Relaxation rate of a birth–death process with cooperative self-activation

A count n = 0, 1, 2, … rises by one at rate b(n) = 3 + 0.5n²/(n² + 4) (inflow + cooperative self-activation) and falls by one at rate d(n) = 0.1n(n + 5) + min(n, 5) (recombination with an excess partner + service). Bound the generator's gap Δ, with no cut-off on n.

Bounds are rounded outwards (lower ones down, upper ones up), and the constant B in Hardy's inequality is rounded up. Percentages come from the printed bounds.

For any observable f, the differences f(n+1) − f(n) decay under a tridiagonal matrix whose row n is −d(n), a(n) = b(n) + d(n+1), −b(n+1). Constants drop out, so its lowest level is Δ. A positive trial vector with successive ratios v(n) gives Chen's Barta-type bound Δ ≥ inf κ(n), κ = a(n) − d(n)/v(n−1) − b(n+1)v(n).
With v = 1, κ = (n⁵ + 5n⁴ + 15n³ + 35n² + 24n + 50)/[5(n² + 2n + 5)(n² + 4)] for n ≥ 5, and runs 1.5, 1.65, 99/52, 2.15, 2.37, 1.58, …. Its least value is at n = 0, so Δ ≥ 3/2.

From π(n+1)/π(n) = b(n)/d(n+1), the equilibrium π runs 0.159, 0.299, 0.272, 0.164, 0.072, 0.025, 0.0073, …, with median 2. Hardy's inequality gives Δ ≥ 1/(4B), where B is the largest product of a tail's probability and the resistance Σ1/(πb) between it and the median. From the unrounded π, the largest on each side are 0.1592 × 3.174 for n ≤ 0 and 0.1063 × 2.955 for n ≥ 4. So Δ ≥ 1/(4 × 0.506) ≥ 0.494.

To force κ ≥ x, take p(n) = b(n+1)v(n) from the pivots p(n) = a(n) − x − b(n)d(n)/p(n−1):
n | b | d | a | p at x = 1.8, rounded down | at 1.82, up
0 | 3 | 0 | 4.6 | 2.8 | 2.78
1 | 3.1 | 1.6 | 6.5 | 2.92 | 2.9
2 | 3.25 | 3.4 | 8.65 | 3.06 | 3.02
3 | 87/26 | 5.4 | 1423/130 | 3.24 | 3.15
4 | 3.4 | 7.6 | 13.4 | 3.62 | 3.38
5 | 199/58 | 10 | 4359/290 | 3.75 | 3.07
6 | 3.45 | 11.6 | 16.85 | 4.37 | 2
7 | 367/106 | 13.4 | 9997/530 | – | −6.15
As p(6) ≥ b(7), continue with v = 1. Then κ(7 + j) − 1.8 ≥ (j⁵ + 31j⁴ + 375j³ + 2145j² + 5384j + 3454)/[5(j² + 14j + 53)(j² + 16j + 68)] ≥ 0, so Δ ≥ 1.8. The pivot −6.15 shows that a finite block has a level at or below 1.82, so Δ ≤ 1.82.

The same two tests, with x optimized:
pivots kept | tail v | Δ ≥ | Δ ≤ | width over the best upper bound | seconds
2 | 1 | 1.58 | 3.13 | 86% | 0.2
3 | 51/50 | 1.68 | 2.44 | 42% | 0.2
5 | 21/20 | 1.8057 | 1.93 | 6.9% | 0.2
7 | 1 | 1.81049 | 1.824 | 0.75% | 0.2
9 | 1 | 1.81086 | 1.81164 | 0.043% | 0.2
10 | 1 | 1.81089 | 1.81105 | 0.0088% | 0.2
12 | 1 | 1.81090 | 1.81091 | <0.001% | 0.2

So 1.81090 ≤ Δ ≤ 1.81091, a width of under 0.001% of the upper bound. Hardy reaches 27% of that bound, and v = 1 reaches 83%. The test function n has ⟨b⟩/Var n ≈ 3.20/1.75, about 1.01 times that bound (uncertified).